# A lower bound from sets of anticommuting Pauli strings: 4 electrons in 4 orbitals of thioformamide with its H4–N–C–S dihedral at 0°

Thioformamide (CH₃NS, SMILES NC=S), with its H4–N–C–S dihedral at 0°. Bond lengths in Å: N–C 1.34; C–S 1.63. We keep 4 electrons in 4 localized RHF/def2-SVP orbitals, and freeze the other 28. Filled in the mean field: 1 = σ(N–C), 2 = π(C–S). Empty: 3 = π*(N–C–S), 4 = σ*(N–C). Only the repulsion integrals that round to at least 30 millihartree in size are kept, and the mean field of the others is included in h.

H = Σ h_pq E_pq + ½ Σ (pq|rs) (E_pq E_rs − δ_qr E_ps), where E_pq = a†_p↑ a_q↑ + a†_p↓ a_q↓. It is defined by these rounded integrals, in units of 10 millihartree, with h_pq = h_qp and (pq|rs) = (qp|rs) = (rs|pq). Any others are zero.
h11 = −242, h22 = −138, h33 = −139, h44 = −115, h14 = 4, h23 = 19
(11|11) = 81, (11|22) = 29, (11|33) = 46, (11|44) = 71, (22|22) = 42, (22|33) = 36, (22|44) = 31, (33|33) = 47, (33|44) = 48, (44|44) = 69
(14|14) = 16, (23|23) = 9, (34|34) = 3
(11|14) = 5, (11|23) = −11, (22|14) = −4, (22|23) = 3, (33|14) = −5, (33|23) = −8, (44|23) = −11

Proved bounds are rounded outwards, and the gaps between them come from the printed numbers. Means, estimates and other approximate numbers below are rounded one at a time, so a list of them can miss its exact total in the last digit, and one that shows as zero may just be small. The bounds and gains that are used to compare choices come from unrounded coefficients, so a proof with rounded ones can differ from them. Choices that are combined are tuned again together, so their gains do not simply add.

The aim is to bound the lowest energy E with two up and two down electrons from below, mainly by using which terms of H anticommute.

## Pauli strings

Give each spin orbital a qubit, and write a string as its 4 up qubits, a dot and its 4 down qubits. The Jordan–Wigner mapping turns an occupation into (1 − Z)/2, and a hop a†_p a_q + a†_q a_p into (XZ…ZX + YZ…ZY)/2, running from p to q. With fixed numbers of up and down electrons, exchanging X and Y in a half that has an even number of each, as all of ours do, leaves a string's mean unchanged, and so does exchanging the two halves, in a ground state that is even or odd under reversing all spins. So we may add up the coefficients of such equivalent strings, and later use whichever of them is convenient. Then E is the mean, in that ground state, of
−327.25 + 63.5 ZIII·IIII + 25.5 IZII·IIII − 8.5 IIZI·IIII − 60 IIIZ·IIII + 14.5 ZZII·IIII + 23 ZIZI·IIII + 27.5 ZIIZ·IIII + 20.25 ZIII·ZIII + 14.5 ZIII·IZII + 23 ZIII·IIZI + 35.5 ZIII·IIIZ + 13.5 IZZI·IIII + 15.5 IZIZ·IIII + 10.5 IZII·IZII + 18 IZII·IIZI + 15.5 IZII·IIIZ + 22.5 IIZZ·IIII + 11.75 IIZI·IIZI + 24 IIZI·IIIZ + 17.25 IIIZ·IIIZ + 5 XZIX·IIII + 4 XIZX·IIII − 5 XZZX·IIII − 5 XZZX·ZIII + 4 XZZX·IZII + 5 XZZX·IIZI − 11 IXXI·IIII + 11 ZXXI·IIII + 11 IXXZ·IIII + 11 IXXI·ZIII − 3 IXXI·IZII + 8 IXXI·IIZI + 11 IXXI·IIIZ + 16 XZZX·XZZX + 9 IXXI·IXXI + 3 IIXX·IIXX

Each string P has P² = 1, so 1 ± P = (1 ± P)²/2 is a square. Bounding every string by itself gives E ≥ −327.25 − 586.25 = −913.5.

## A trial state

H is small enough to diagonalize numerically, so we use the ground state and its energy to choose a short trial state, allowing up to nine configurations and 36 determinants in all. For an upper bound, mix these configurations, where |2200⟩ means a†_1↑ a†_1↓ a†_2↑ a†_2↓ acting on the vacuum, and so on:
φ1 = |2200⟩
φ2 = |2020⟩
φ3 = |0202⟩
The determinant |2200⟩ has the energy −2·242 − 2·138 + 81 + 42 + 4·29 = −521. By the Slater–Condon rules, the lower triangle of ⟨φi|H + 521|φj⟩ is
φ1: 0
φ2: 9, 71
φ3: 16, 0, 250
Take ψ = 50 φ1 − 6 φ2 − 3 φ3. Then ⟨ψ|H + 521|ψ⟩ = −5394 and ⟨ψ|ψ⟩ = 2545, so E ≤ −521 − 5394/2545 ≤ −523.11.

## Using the numbers of electrons

A term c P wastes |c| + c ⟨P⟩, which we work out, like the later slacks and sums of squares, from unrounded means. In ψ, the strings with only Z waste about 272.4, because they can't all take their best signs at once, and the others waste 118.0. But the numbers of electrons are fixed, so
M↑ = ZIII·IIII + IZII·IIII + IIZI·IIII + IIIZ·IIII
is zero. So we can add ½ (M B + B M) for any B, which is the product M B without the pairs of strings that anticommute. Each string in B adds its coefficient to all its products with a single Z, so it can reduce several of them at once. We can also subtract a product (1 ± P)(1 ± P′) of commuting strings, which is a square, and wastes little if one factor nearly vanishes in ψ. We let B have a constant, each single Z and each hop with a nonzero (pq|rr), and allow every product in which P and P′ are single Z, or are ZZ that share a Z. We expect good multiples to cancel the strings whose signs are wrong for ψ, and to leave large ones with the right sign, as the next step will need those. To find the multiples, we don't use ψ, but look ahead, and tune them for a high bound together with sets of anticommuting strings of any size, with a small penalty on the products. We keep those multiples throughout, though others may suit single strings or pairs better. With multiples that were tuned numerically, together with anticommuting sets, adding
M↑ (−6.25 − 12.25 ZIII·IIII − 2.25 IZII·IIII − 9.75 IIZI·IIII − 12.75 IIIZ·IIII − 18.25 IIII·ZIII − 3.5 IIII·IZII − 11.75 IIII·IIZI − 17.25 IIII·IIIZ − 4 XZZX·IIII − 11 IXXI·IIII − 11 IIII·IXXI)
and subtracting
2(1 + ZIII·IIII)(1 + IIII·ZIII) + 7(1 + ZIII·IIII)(1 − IIII·IIZI) + 7(1 + IZII·IIII)(1 + IIII·IZII) + 5.25(1 + IZII·IIII)(1 − IIII·IIIZ)
leaves the constant −385.5 and these strings.

| string | coefficient | mean in ψ |
| --- | --- | --- |
| ZIII·IIII | 46.25 | −0.99 |
| IIZI·IIII | −7.75 | 0.97 |
| IIIZ·IIII | −61 | 0.99 |
| ZIZI·IIII | 1 | −0.96 |
| ZIIZ·IIII | 2.5 | −1.00 |
| ZIII·IZII | −7.25 | 0.96 |
| IZZI·IIII | 1.5 | −1.00 |
| IZIZ·IIII | 0.5 | −0.96 |
| IZII·IIZI | 2.75 | −1.00 |
| IIZI·IIIZ | −5 | 0.96 |
| XZIX·IIII | 1 | 0.00 |
| XZZX·IIII | −5 | 0.00 |
| XZZX·ZIII | −5 | 0.00 |
| XZZX·IZII | 4 | 0.00 |
| XZZX·IIZI | 5 | 0.00 |
| IXXI·IIII | −11 | 0.00 |
| IXXI·IZII | −14 | 0.00 |
| IXXI·IIZI | −3 | 0.00 |
| XZZX·XZZX | 16 | −0.12 |
| IXXI·IXXI | 9 | −0.24 |
| IIXX·IIXX | 3 | 0.00 |

The products waste about 0.4. Now the strings with only Z waste about 1.5 and the others 72.0, and bounding each by itself gives E ≥ −385.5 − 211.5 = −597.

## Pairs of anticommuting strings

Two strings anticommute when the number of places at which they have different letters, neither of them I, is odd. If all the strings in A = Σ c P anticommute with each other, their cross terms cancel and A² = Σ c². So for any r ≥ √(Σ c²), r + A ≥ (r + A)²/2r ≥ 0, and the whole set costs r in place of Σ |c|. We take r to be that root, rounded up. A small term x that joins a large term z then adds only about x²/2z. So we expect a string whose mean is small to do best with a partner that is large and already has the right sign. A large string can be divided among several sets, and it is best divided in proportion to the sizes of its partners.

Searching numerically through the 97 inequivalent pairs for the best bound, and then dropping any that add little, gives these.

| set | r | slack in ψ |
| --- | --- | --- |
| −2.7 IIIZ·IIII + XZIX·IIII | 2.88 | 0.20 |
| −13.3 IIIZ·IIII − 5 XZZX·IIII | 14.21 | 1.00 |
| −13.3 IIIZ·IIII − 5 XZZX·ZIII | 14.21 | 1.00 |
| −10.6 IIIZ·IIII + 4 XZZX·IZII | 11.33 | 0.80 |
| −13.1 IIIZ·IIII + 5 XZZX·IIZI | 14.03 | 1.02 |
| −3.8 IIZI·IIII − 3.9 IXXI·IIII | 5.45 | 1.76 |
| −7.25 ZIII·IZII − 7.2 IZII·IXXI | 10.22 | 3.23 |
| 2.75 IZII·IIZI − 2.7 IZII·IXXI | 3.86 | 1.11 |
| −4.1 IXXI·IIII − 4.1 IZII·IXXI | 5.8 | 5.80 |
| −3 IXXI·IIII − 3 IIZI·IXXI | 4.25 | 4.25 |
| 46.25 ZIII·IIII + 16 XZZX·XZZX | 48.94 | 1.13 |
| −3.95 IIZI·IIII + 4 IXXI·IXXI | 5.63 | 0.85 |
| −5 IIZI·IIIZ + 5 IXXI·IXXI | 7.08 | 1.08 |
| −8 IIIZ·IIII + 3 IIYY·IIXX | 8.55 | 0.61 |

That leaves, outside any set,
ZIZI·IIII + 2.5 ZIIZ·IIII + 1.5 IZZI·IIII + 0.5 IZIZ·IIII
whose sizes add up to 5.5, with a slack of about 0.05 in ψ.
Hence E ≥ −385.5 − 2.88 − 14.21 − 14.21 − 11.33 − 14.03 − 5.45 − 10.22 − 3.86 − 5.8 − 4.25 − 48.94 − 5.63 − 7.08 − 8.55 − 5.5 = −547.44.

## Larger sets

The same square shows that the means of anticommuting strings obey the uncertainty relation Σ ⟨P⟩² ≤ 1. The bound above, with its best shares, would be reached if each string had the mean −c/r of its set, or ±1 outside any set. A larger set can help only if those means break the relation. Repeat the numerical search, with sets of any size. Its result includes six larger sets. The table has the three with the largest r, and for comparison four random sets, cut to their three largest strings. The last column is what each would add alone to the pairs' bound (computed, not proved).

| source | strings | means that reach the bound | their sum of squares | the same sum in ψ | gain |
| --- | --- | --- | --- | --- | --- |
| the search | IIIZ·IIII, XZZX·ZIII, XZZX·XZZX, IIXX·IIYY | 0.94, 0.35, −0.33, −0.35 | 1.23 | 1.00 | 1.5 |
| the search | IIZI·IIII, IXXI·IZII, IXXI·IXXI, IIYY·IIXX | 0.70, 0.70, −0.71, −0.35 | 1.62 | 1.00 | 2.1 |
| the search | ZIII·IZII, XZZX·IZII, IZII·IXXI, IXXI·IXXI | 0.71, −0.35, 0.70, −0.71 | 1.63 | 0.99 | 3.3 |
| random | ZIZI·IIII, IXXI·IIZI, IXXI·IXXI | −1.00, 0.70, −0.71 | 2.00 | 0.99 | 0.9 |
| random | ZIII·IZII, XZZX·IIZI, IIII·IXXI | 0.71, −0.35, 0.71 | 1.13 | 0.93 | 0.1 |
| random | IIZI·IIIZ, IXXI·IZII, IXXI·IXXI | 0.70, 0.70, −0.71 | 1.50 | 0.99 | 2.2 |
| random | XZZX·IZII, IXXI·IXXI, IIXX·IIYY | −0.35, −0.71, −0.35 | 0.75 | 0.06 | 0.0 |

In full, that search gives these sets.

| set | r | slack in ψ |
| --- | --- | --- |
| 23.1 ZIII·IIII − 5 XZZX·IIII | 23.64 | 0.70 |
| 23.15 ZIII·IIII + 5 XZZX·IIZI | 23.69 | 0.70 |
| −5 IIZI·IIIZ − 6.2 IXXI·IIII + 1.7 IZII·XZZX | 8.15 | 3.33 |
| −7.25 ZIII·IZII + 2.3 XZZX·IZII − 6.9 IZII·IXXI + 4.5 IXXI·IXXI | 11.22 | 3.17 |
| −57.6 IIIZ·IIII − 5 XZZX·ZIII + 16 XZZX·XZZX + 2.3 IIXX·IIYY | 60.04 | 0.96 |
| −3.4 IIIZ·IIII + XZIX·IIII + 0.1 IIYY·IIXX | 3.55 | 0.17 |
| 2.75 IZII·IIZI − 4.8 IXXI·IIII − 3 IIZI·IXXI + 0.2 IIYY·IIXX | 6.3 | 3.55 |
| −7.75 IIZI·IIII − 7.1 IXXI·IZII + 4.5 IXXI·IXXI + 0.4 IIYY·IIXX | 11.45 | 2.86 |

That leaves, outside any set,
ZIZI·IIII + 2.5 ZIIZ·IIII + 1.5 IZZI·IIII + 0.5 IZIZ·IIII
whose sizes add up to 5.5, with a slack of about 0.05 in ψ.
Hence E ≥ −385.5 − 23.64 − 23.69 − 8.15 − 11.22 − 60.04 − 3.55 − 6.3 − 11.45 − 5.5 = −539.04.

## Result

So −539.04 ≤ E ≤ −523.11 is proved for this Hamiltonian. The window is 15.93 wide (about 159 millihartree). Diagonalizing in floating point gives E ≈ −523.28, which isn't part of the proof.

# The same method for one C–C π bond and one C–H σ bond of propiolic acid with the three bonds at C3 in one plane

Propiolic acid (C₃H₂O₂, SMILES C#CC(=O)O, with its heavy atoms numbered from the left), with the three bonds at C3 in one plane. Bond lengths in Å: C1–C2 1.20; C1–H6 1.05. We keep 4 electrons in 4 localized RHF/6-31G orbitals, and freeze the other 32. Filled in the mean field: 1 = σ(C1–H6), 2 = π(C1–C2). Empty: 3 = π*(C1–C2), 4 = σ*(C1–H6). Only the repulsion integrals that round to at least 30 millihartree in size are kept, and the mean field of the others is included in h.

H = Σ h_pq E_pq + ½ Σ (pq|rs) (E_pq E_rs − δ_qr E_ps), where E_pq = a†_p↑ a_q↑ + a†_p↓ a_q↓. It is defined by these rounded integrals, in units of 10 millihartree, with h_pq = h_qp and (pq|rs) = (qp|rs) = (rs|pq). Any others are zero.
h11 = −225, h22 = −169, h33 = −134, h44 = −124, h14 = −16, h23 = −23
(11|11) = 70, (11|22) = 38, (11|33) = 41, (11|44) = 67, (22|22) = 48, (22|33) = 49, (22|44) = 37, (33|33) = 52, (33|44) = 39, (44|44) = 69
(13|13) = 4, (14|14) = 16, (23|23) = 14
(11|23) = 13, (22|14) = 8, (33|14) = 9, (44|23) = 12
(12|13) = 3, (14|23) = 4

The aim is to bound the lowest energy E with two up and two down electrons from below, mainly by using which terms of H anticommute.

## Pauli strings

Give each spin orbital a qubit, and write a string as its 4 up qubits, a dot and its 4 down qubits. With fixed numbers of up and down electrons, exchanging X and Y in a half that has an even number of each, as all of ours do, leaves a string's mean unchanged, and so does exchanging the two halves, in a ground state that is even or odd under reversing all spins. So we may add up the coefficients of such equivalent strings, and later use whichever of them is convenient. Then E is the mean, in that ground state, of
−338.25 + 54 ZIII·IIII + 28 IZII·IIII − 12 IIZI·IIII − 45.5 IIIZ·IIII + 19 ZZII·IIII + 18.5 ZIZI·IIII + 25.5 ZIIZ·IIII + 17.5 ZIII·ZIII + 19 ZIII·IZII + 20.5 ZIII·IIZI + 33.5 ZIII·IIIZ + 17.5 IZZI·IIII + 18.5 IZIZ·IIII + 12 IZII·IZII + 24.5 IZII·IIZI + 18.5 IZII·IIIZ + 19.5 IIZZ·IIII + 13 IIZI·IIZI + 19.5 IIZI·IIIZ + 17.25 IIIZ·IIIZ − 9 XZIX·IIII − 8 XIZX·IIII + 2 XZZX·IIII − 8 XZZX·IZII − 9 XZZX·IIZI + IXXI·IIII − 10 ZXXI·IIII − 12 IXXZ·IIII − 13 IXXI·ZIII − 12 IXXI·IIIZ − 4 XXXX·IIII − 4 XYYX·IIII + 6 XXII·XZXI + 4 XZXI·XZXI + 16 XZZX·XZZX + 8 XZZX·IXXI + 14 IXXI·IXXI

Bounding every string by itself gives E ≥ −338.25 − 593.25 = −931.5.

## A trial state

H is small enough to diagonalize numerically, so we use the ground state and its energy to choose a short trial state, allowing up to nine configurations and 36 determinants in all. For an upper bound, mix these configurations, where |2200⟩ means a†_1↑ a†_1↓ a†_2↑ a†_2↓ acting on the vacuum, and so on:
φ1 = |2200⟩
φ2 = |2020⟩
φ3 = |0202⟩
φ4 = |↑↑↓↓⟩ − |↑↓↑↓⟩ − |↓↑↓↑⟩ + |↓↓↑↑⟩
The determinant |2200⟩ has the energy −2·225 − 2·169 + 70 + 48 + 4·38 = −518. By the Slater–Condon rules, the lower triangle of ⟨φi|H + 518|φj⟩ is
φ1: 0
φ2: 14, 78
φ3: 16, 0, 197
φ4: 16, 16, 16, 660
Take ψ = 50 φ1 − 8 φ2 − 4 φ3 − φ4. Then ⟨ψ|H + 518|ψ⟩ = −10012 and ⟨ψ|ψ⟩ = 2584, so E ≤ −518 − 10012/2584 ≤ −521.87.

## Using the numbers of electrons

A term c P wastes |c| + c ⟨P⟩, which we work out, like the later slacks and sums of squares, from unrounded means. In ψ, the strings with only Z waste about 276.9, because they can't all take their best signs at once, and the others waste 132.8. But the numbers of electrons are fixed, so
M↑ = ZIII·IIII + IZII·IIII + IIZI·IIII + IIIZ·IIII
is zero. So we can add ½ (M B + B M) for any B, which is the product M B without the pairs of strings that anticommute. With multiples that were tuned numerically, together with anticommuting sets, adding
M↑ (1.25 − 11.25 ZIII·IIII − 7.75 IZII·IIII − 7.25 IIZI·IIII − 12 IIIZ·IIII − 17.5 IIII·ZIII − 12 IIII·IZII − 12.5 IIII·IIZI − 16 IIII·IIIZ + 8 XZZX·IIII + 10 IXXI·IIII)
and subtracting
9.5(1 + ZIII·IIII)(1 − IIII·IIZI) + 1.25(1 + IZII·IIII)(1 − IIIZ·IIII) + 9.5(1 + IZII·IIII)(1 − IIII·IIIZ) + 0.25(1 − IIZI·IIII)(1 − IIIZ·IIII) + 0.5(1 − IIZI·IIII)(1 − IIII·IIZI) + 1.25(1 − IIIZ·IIII)(1 − IIII·IIIZ)
leaves the constant −398.75 and these strings.

| string | coefficient | mean in ψ |
| --- | --- | --- |
| ZIII·IIII | 45.75 | −0.99 |
| IZII·IIII | 18.5 | −0.95 |
| IIIZ·IIII | −30.75 | 0.99 |
| ZIIZ·IIII | 2.25 | −1.00 |
| ZIII·IZII | −10.5 | 0.94 |
| IZZI·IIII | 2.5 | −1.00 |
| IIZI·IIIZ | −9 | 0.94 |
| XZIX·IIII | −1 | 0.00 |
| XZZX·IIII | 2 | 0.00 |
| XZZX·IZII | −8 | 0.00 |
| XZZX·IIZI | −9 | 0.00 |
| IXXI·IIII | 1 | 0.00 |
| IXXZ·IIII | −2 | 0.00 |
| IXXI·ZIII | −13 | 0.00 |
| IXXI·IIIZ | −12 | 0.00 |
| XXXX·IIII | −4 | 0.03 |
| XYYX·IIII | −4 | 0.03 |
| XXII·XZXI | 6 | 0.00 |
| XZXI·XZXI | 4 | 0.00 |
| XZZX·XZZX | 16 | −0.15 |
| XZZX·IXXI | 8 | −0.03 |
| IXXI·IXXI | 14 | −0.31 |

The products waste about 0.1. Now the strings with only Z waste about 3.2 and the others 96.8, and bounding each by itself gives E ≥ −398.75 − 223.25 = −622.

## Pairs of anticommuting strings

Searching numerically through the 120 inequivalent pairs for the best bound, and then dropping any that add little, gives these.

| set | r | slack in ψ |
| --- | --- | --- |
| 2.8 ZIII·IIII + 2 XZZX·IIII | 3.45 | 0.69 |
| 11.1 ZIII·IIII − 8 XZZX·IZII | 13.69 | 2.74 |
| 12.55 ZIII·IIII − 9 XZZX·IIZI | 15.45 | 3.07 |
| −2 IIZI·IIIZ − 2 IXXZ·IIII | 2.83 | 0.96 |
| 13.2 IZII·IIII − 13 IXXI·ZIII | 18.53 | 6.00 |
| 5.3 IZII·IIII − 5.2 IXXI·IIIZ | 7.43 | 2.40 |
| −7 IIZI·IIIZ − 6.8 IXXI·IIIZ | 9.76 | 3.20 |
| 5.5 ZIII·IIII − 4 XXXX·IIII | 6.81 | 1.27 |
| 5.5 ZIII·IIII − 4 XYYX·IIII | 6.81 | 1.27 |
| 8.3 ZIII·IIII + 6 YZYI·XXII | 10.25 | 2.07 |
| 2.25 ZIIZ·IIII + 1.9 XZXI·YZYI | 2.95 | 0.70 |
| 2.5 IZZI·IIII + 2.1 XZXI·YZYI | 3.27 | 0.77 |
| −20.45 IIIZ·IIII + 16 XZZX·XZZX | 25.97 | 3.35 |
| −10.3 IIIZ·IIII + 8 XZZX·IXXI | 13.05 | 2.66 |
| −10.5 ZIII·IZII + 14 IXXI·IXXI | 17.5 | 3.35 |

That leaves, outside any set,
−XZIX·IIII + IXXI·IIII
whose sizes add up to 2, with a slack of about 2.00 in ψ.
Hence E ≥ −398.75 − 3.45 − 13.69 − 15.45 − 2.83 − 18.53 − 7.43 − 9.76 − 6.81 − 6.81 − 10.25 − 2.95 − 3.27 − 25.97 − 13.05 − 17.5 − 2 = −558.5.

## Larger sets

Repeat the numerical search, with sets of any size. Its result includes nine larger sets. The table has the three with the largest r, and for comparison four random sets, cut to their three largest strings. The last column is what each would add alone to the pairs' bound (computed, not proved).

| source | strings | means that reach the bound | their sum of squares | the same sum in ψ | gain |
| --- | --- | --- | --- | --- | --- |
| the search | ZIII·IIII, XZZX·IZII, XXII·XZXI, YZYI·XXII, XZXI·XZXI, XZZX·IYYI | −0.81, 0.59, −0.59, −0.59, −0.64, −0.62 | 2.48 | 0.97 | 6.6 |
| the search | ZIII·IIII, XZZX·IIZI, YYII·XZXI, XZXI·XXII, YZYI·XZXI, XZZX·IXXI | −0.81, 0.59, −0.59, −0.59, −0.64, −0.62 | 2.48 | 0.97 | 6.8 |
| the search | IZII·IIII, XXII·XZXI, IXXI·IXXI | −0.71, −0.59, −0.80 | 1.49 | 1.00 | 1.3 |
| random | ZIII·IIII, XXII·XZXI, YZYI·XXII | −0.81, −0.59, −0.59 | 1.34 | 0.97 | 1.0 |
| random | IIIZ·IIII, XZIX·IIII, XYYX·IIII | 0.79, 1.00, 0.59 | 1.96 | 0.97 | 0.7 |
| random | IIZI·IIIZ, XZXI·XXII, YZYI·XZXI | 0.71, −0.59, −0.64 | 1.27 | 0.88 | 0.2 |
| random | XZIX·IIII, YZYI·XXII, YZYI·XZXI | 1.00, −0.59, −0.64 | 1.76 | 0.00 | 0.4 |

In full, that search gives these sets.

| set | r | slack in ψ |
| --- | --- | --- |
| −11.4 IIIZ·IIII − XZIX·IIII − 4 XYYX·IIII | 12.13 | 0.77 |
| −3.8 IIZI·IIIZ − 2 IXXZ·IIII − 2.1 IIZI·XZZX − 4 XXXX·IIII + 0.2 XZXI·YYII + 0.3 XZXI·YZYI | 6.25 | 2.57 |
| 5 ZIII·IIII + 2 XZZX·IIII + 0.2 XXII·XZXI + 0.2 XZXI·YYII + 0.3 XZXI·YZYI | 5.41 | 0.48 |
| −19.35 IIIZ·IIII + 7 XZZX·XZZX | 20.58 | 0.43 |
| −10.5 ZIII·IZII − 13 ZIII·IXXI + 0.7 XXII·YZYI + 0.9 XZXI·YZYI + 6.1 XZZX·XZZX | 17.83 | 7.06 |
| −5.2 IIZI·IIIZ − 6.2 IXXI·IIIZ + 0.3 XZXI·XXII + 0.4 XZXI·XZXI + 2.9 XZZX·YZZY | 8.62 | 3.31 |
| 18.9 ZIII·IIII − 6.9 XZZX·IIZI + 0.8 YYII·XZXI + 0.8 XZXI·XXII + YZYI·XZXI + 3.1 XZZX·IXXI | 20.42 | 1.69 |
| 21.85 ZIII·IIII − 8 XZZX·IZII + 0.9 XXII·XZXI + 0.9 YZYI·XXII + 1.1 XZXI·XZXI + 3.7 XZZX·IYYI | 23.63 | 1.98 |
| 5.5 IZII·IIII − 5.8 IXXI·IIIZ + 0.3 YYII·XZXI + 1.2 IXXI·YZZY | 8.09 | 2.84 |
| 13 IZII·IIII + 0.7 XXII·XZXI + 14 IXXI·IXXI | 19.12 | 2.47 |

That leaves, outside any set,
2.25 ZIIZ·IIII + 2.5 IZZI·IIII + IXXI·IIII
whose sizes add up to 5.75, with a slack of about 1.00 in ψ.
Hence E ≥ −398.75 − 12.13 − 6.25 − 5.41 − 20.58 − 17.83 − 8.62 − 20.42 − 23.63 − 8.09 − 19.12 − 5.75 = −546.58.

## Result

So −546.58 ≤ E ≤ −521.87 is proved for this Hamiltonian. The window is 24.71 wide (about 247 millihartree). Diagonalizing in floating point gives E ≈ −522.02, which isn't part of the proof.

# The same method for one N–F σ bond and three lone pairs of the molecule FN1CO1 with its F–N bond stretched to 3.40 Å

The molecule CH₂FNO (SMILES FN1CO1), with its F–N bond stretched from 1.41 to 3.40 Å. We keep 8 electrons in 5 atom-centred combinations of RHF/cc-pVDZ orbitals, and freeze the other 24. They are 1 = s(F), 2 = p(F→N), 3 = p(N→F), 4 = p(F), 5 = p′(F). Only the Coulomb integrals (pp|qq) and the larger exchange integrals (pq|pq) are kept, and the mean field of the others is included in h. Off-diagonal elements of h that are smaller than 20 millihartree are dropped.

H = Σ h_pq E_pq + ½ Σ (pq|rs) (E_pq E_rs − δ_qr E_ps), where E_pq = a†_p↑ a_q↑ + a†_p↓ a_q↓. It is defined by these rounded integrals, in units of 5 millihartree, with h_pq = h_qp and (pq|rs) = (qp|rs) = (rs|pq). Any others are zero.
h11 = −1308, h22 = −1106, h33 = −289, h44 = −1129, h55 = −1129, h12 = −4, h23 = −4
(11|11) = 179, (11|22) = 167, (11|33) = 31, (11|44) = 171, (11|55) = 171, (22|22) = 168, (22|33) = 33, (22|44) = 155, (22|55) = 155, (33|33) = 131, (33|44) = 31, (33|55) = 31, (44|44) = 176, (44|55) = 159, (55|55) = 176
(12|12) = 33, (14|14) = 35, (15|15) = 35, (24|24) = 8, (25|25) = 8, (45|45) = 9

The aim is to bound the lowest energy E with four up and four down electrons from below, mainly by using which terms of H anticommute.

## Pauli strings

Give each spin orbital a qubit, and write a string as its 5 up qubits, a dot and its 5 down qubits. With fixed numbers of up and down electrons, exchanging X and Y in a half that has an even number of each, as all of ours do, leaves a string's mean unchanged, and so does exchanging the two halves, in a ground state that is even or odd under reversing all spins. So we may add up the coefficients of such equivalent strings, and later use whichever of them is convenient. Then E is the mean, in that ground state, of
−3713.5 + 730 ZIIII·IIIII + 536.5 IZIII·IIIII + 97.5 IIZII·IIIII + 551 IIIZI·IIIII + 551 IIIIZ·IIIII + 67 ZZIII·IIIII + 15.5 ZIZII·IIIII + 68 ZIIZI·IIIII + 68 ZIIIZ·IIIII + 44.75 ZIIII·ZIIII + 83.5 ZIIII·IZIII + 15.5 ZIIII·IIZII + 85.5 ZIIII·IIIZI + 85.5 ZIIII·IIIIZ + 16.5 IZZII·IIIII + 73.5 IZIZI·IIIII + 73.5 IZIIZ·IIIII + 42 IZIII·IZIII + 16.5 IZIII·IIZII + 77.5 IZIII·IIIZI + 77.5 IZIII·IIIIZ + 15.5 IIZZI·IIIII + 15.5 IIZIZ·IIIII + 32.75 IIZII·IIZII + 15.5 IIZII·IIIZI + 15.5 IIZII·IIIIZ + 75 IIIZZ·IIIII + 44 IIIZI·IIIZI + 79.5 IIIZI·IIIIZ + 44 IIIIZ·IIIIZ − 8 XXIII·IIIII − 8 IXXII·IIIII + 33 XXIII·XXIII + 35 XZZXI·XZZXI + 35 XZZZX·XZZZX + 8 IXZXI·IXZXI + 8 IXZZX·IXZZX + 9 IIIXX·IIIXX

Bounding every string by itself gives E ≥ −3713.5 − 3857.5 = −7571.

## A trial state

H is small enough to diagonalize numerically, so we use the ground state and its energy to choose a short trial state, allowing up to nine configurations and 36 determinants in all. For an upper bound, mix these configurations, where |2↑↓22⟩ means a†_1↑ a†_1↓ a†_2↑ a†_3↓ a†_4↑ a†_4↓ a†_5↑ a†_5↓ acting on the vacuum, and so on:
φ1 = |2↑↓22⟩ − |2↓↑22⟩
φ2 = |22022⟩
The determinant |2↑↓22⟩ has the energy −2·1308 − 1106 − 289 − 2·1129 − 2·1129 + 179 + 176 + 176 + 2·167 + 2·31 + 4·171 + 4·171 + 33 + 2·155 + 2·155 + 2·31 + 2·31 + 4·159 − 33 − 2·35 − 2·35 − 8 − 8 − 2·9 = −5026. By the Slater–Condon rules, the lower triangle of ⟨φi|H + 5026|φj⟩ is
φ1: 0
φ2: −8, 37
Take ψ = 10 φ1 + 2 φ2. Then ⟨ψ|H + 5026|ψ⟩ = −172 and ⟨ψ|ψ⟩ = 204, so E ≤ −5026 − 172/204 ≤ −5026.84.

## Using the numbers of electrons

A term c P wastes |c| + c ⟨P⟩, which we work out, like the later slacks and sums of squares, from unrounded means. In ψ, the strings with only Z waste about 2401.7, and the others waste 142.4. But the numbers of electrons are fixed, so
M↑ = 3 + ZIIII·IIIII + IZIII·IIIII + IIZII·IIIII + IIIZI·IIIII + IIIIZ·IIIII
is zero. So we can add ½ (M B + B M) for any B, which is the product M B without the pairs of strings that anticommute. With multiples that were tuned numerically, together with anticommuting sets, adding
M↑ (−303 − 30.5 ZIIII·IIIII − 36 IZIII·IIIII + 22.25 IIZII·IIIII − 37.5 IIIZI·IIIII − 37.5 IIIIZ·IIIII − 46.75 IIIII·ZIIII − 37.5 IIIII·IZIII + 23 IIIII·IIZII − 40 IIIII·IIIZI − 40 IIIII·IIIIZ)
and subtracting
0.25(1 + ZIIII·IIIII)(1 + IZIII·IIIII) + 0.75(1 + ZIIII·IIIII)(1 + IIZII·IIIII) + 0.75(1 + ZIIII·IIIII)(1 + IIIII·ZIIII) + 6.25(1 + ZIIII·IIIII)(1 − IIIII·IIZII) + 4.5(1 + IZIII·IIIII)(1 + IIIII·IZIII) + 32(1 − IIZII·IIIII)(1 − IIIII·IIZII) + 0.25(1 + IIIZI·IIIII)(1 + IIIIZ·IIIII) + 4(1 + IIIZI·IIIII)(1 + IIIII·IIIZI) + 4(1 + IIIIZ·IIIII)(1 + IIIII·IIIIZ) + 2.75(1 + ZIZII·IIIII)(1 − ZIIII·ZIIII) + 0.25(1 + ZIZII·IIIII)(1 − ZIIII·IZIII) + (1 + ZIZII·IIIII)(1 + ZIIII·IIZII) + 1.25(1 + ZIZII·IIIII)(1 − ZIIII·IIIZI) + 1.25(1 + ZIZII·IIIII)(1 − ZIIII·IIIIZ) + 0.25(1 − ZIIII·IZIII)(1 − ZIIII·IIZII) + 2.25(1 + IZZII·IIIII)(1 + IZIII·IIZII) + 0.25(1 + IIZZI·IIIII)(1 − IIZII·IIIIZ) + 0.25(1 + IIZIZ·IIIII)(1 − IIZII·IIIZI)
leaves the constant −4804 and these strings.

| string | coefficient | mean in ψ |
| --- | --- | --- |
| ZIIII·IIIII | 186.5 | −1.00 |
| IZIII·IIIII | 3.75 | −0.02 |
| IIZII·IIIII | −0.25 | 0.02 |
| IIIZI·IIIII | 7.25 | −1.00 |
| IIIIZ·IIIII | 7.25 | −1.00 |
| ZZIII·IIIII | 0.25 | 0.02 |
| ZIIII·IZIII | −0.25 | 0.02 |
| IZZII·IIIII | 0.25 | −1.00 |
| IIZII·IIZII | 20.5 | −0.96 |
| IIIZZ·IIIII | −0.25 | 1.00 |
| XXIII·IIIII | −8 | 0.00 |
| IXXII·IIIII | −8 | 0.20 |
| XXIII·XXIII | 33 | 0.00 |
| XZZXI·XZZXI | 35 | 0.00 |
| XZZZX·XZZZX | 35 | 0.00 |
| IXZXI·IXZXI | 8 | 0.00 |
| IXZZX·IXZZX | 8 | 0.00 |
| IIIXX·IIIXX | 9 | 0.00 |

The products waste about 0.0. Now the strings with only Z waste about 5.2 and the others 142.4, and bounding each by itself gives E ≥ −4804 − 370.5 = −5174.5.

## Pairs of anticommuting strings

Searching numerically through the 56 inequivalent pairs for the best bound, and then dropping any that add little, gives these.

| set | r | slack in ψ |
| --- | --- | --- |
| 13.4 ZIIII·IIIII − 8 XXIII·IIIII | 15.61 | 2.21 |
| 20.5 IIZII·IIZII − 8 IXXII·IIIII | 22.01 | 0.75 |
| 55.4 ZIIII·IIIII + 33 XXIII·XXIII | 64.49 | 9.09 |
| 58.8 ZIIII·IIIII + 35 XZZXI·XZZXI | 68.43 | 9.63 |
| 58.9 ZIIII·IIIII + 35 XZZZX·YZZZY | 68.52 | 9.62 |
| 3.1 IIIZI·IIIII + 3.1 IXZXI·IYZYI | 4.39 | 1.29 |
| 7.25 IIIIZ·IIIII + 8 IXZZX·IYZZY | 10.8 | 3.55 |
| 4.15 IIIZI·IIIII + 4.1 IIIXX·IIIYY | 5.84 | 1.69 |
| 4.9 IXZXI·IXZXI + 4.9 IIIXX·IIIYY | 6.93 | 6.93 |

That leaves, outside any set,
3.75 IZIII·IIIII − 0.25 IIZII·IIIII + 0.25 ZZIII·IIIII − 0.25 ZIIII·IZIII + 0.25 IZZII·IIIII − 0.25 IIIZZ·IIIII
whose sizes add up to 5, with a slack of about 4.42 in ψ.
Hence E ≥ −4804 − 15.61 − 22.01 − 64.49 − 68.43 − 68.52 − 4.39 − 10.8 − 5.84 − 6.93 − 5 = −5076.02.

## Larger sets

Repeat the numerical search, with sets of any size. Its result includes six larger sets. The table has the three with the largest r, and for comparison four random sets, cut to their three largest strings. The last column is what each would add alone to the pairs' bound (computed, not proved).

| source | strings | means that reach the bound | their sum of squares | the same sum in ψ | gain |
| --- | --- | --- | --- | --- | --- |
| the search | ZIIII·IIIII, XXIII·IIIII, XZZXI·XZZXI, XZZZX·YZZZY | −0.86, 0.51, −0.51, −0.51 | 1.52 | 1.00 | 12.8 |
| the search | ZIIII·IIIII, XXIII·XXIII, XZZXI·YZZYI | −0.86, −0.51, −0.51 | 1.26 | 1.00 | 9.5 |
| the search | ZIIII·IIIII, XXIII·XXIII, XZZZX·YZZZY | −0.86, −0.51, −0.51 | 1.26 | 1.00 | 9.5 |
| random | ZIIII·IIIII, XZZXI·XZZXI, YZZZY·XZZZX | −0.86, −0.51, −0.51 | 1.26 | 1.00 | 9.7 |
| random | IZIII·IIIII, IXZXI·IXZXI, IYZZY·IXZZX | −1.00, −0.71, −0.74 | 2.05 | 0.00 | 2.4 |
| random | IIIIZ·IIIII, IXZZX·IXZZX, IIIXX·IIIYY | −0.67, −0.74, −0.71 | 1.50 | 1.00 | 3.1 |
| random | IIIII·XXIII, IIIII·IYYII, IXZXI·IYZYI | 0.51, 0.36, −0.71 | 0.89 | 0.04 | 0.0 |

In full, that search gives these sets.

| set | r | slack in ψ |
| --- | --- | --- |
| 20.5 IIZII·IIZII − 6.3 IXXII·IIIII | 21.45 | 0.52 |
| 57.1 ZIIII·IIIII + 16.5 XXIII·XXIII + 15.4 XZZXI·YZZYI | 61.4 | 4.30 |
| 57.1 ZIIII·IIIII + 16.5 XXIII·XXIII + 15.4 XZZZX·YZZZY | 61.4 | 4.30 |
| 72.3 ZIIII·IIIII − 7.4 XXIII·IIIII + 19.6 XZZXI·XZZXI + 19.6 XZZZX·YZZZY | 77.79 | 5.49 |
| 3.75 IZIII·IIIII − 0.6 XXIII·IIIII − 1.7 IYYII·IIIII + 3 IYZYI·IXZXI + 3 IYZZY·IYZZY | 5.95 | 5.54 |
| 7.25 IIIZI·IIIII + 5 IXZXI·IXZXI + 4.5 IIIXX·IIIYY | 9.9 | 2.65 |
| 7.25 IIIIZ·IIIII + 5 IXZZX·IXZZX + 4.5 IIIXX·IIIYY | 9.9 | 2.65 |

That leaves, outside any set,
−0.25 IIZII·IIIII + 0.25 ZZIII·IIIII − 0.25 ZIIII·IZIII + 0.25 IZZII·IIIII − 0.25 IIIZZ·IIIII
whose sizes add up to 1.25, with a slack of about 0.75 in ψ.
Hence E ≥ −4804 − 21.45 − 61.4 − 61.4 − 77.79 − 5.95 − 9.9 − 9.9 − 1.25 = −5053.04.

## Result

So −5053.04 ≤ E ≤ −5026.84 is proved for this Hamiltonian. The window is 26.20 wide (about 131 millihartree). Diagonalizing in floating point gives E ≈ −5027.09, which isn't part of the proof.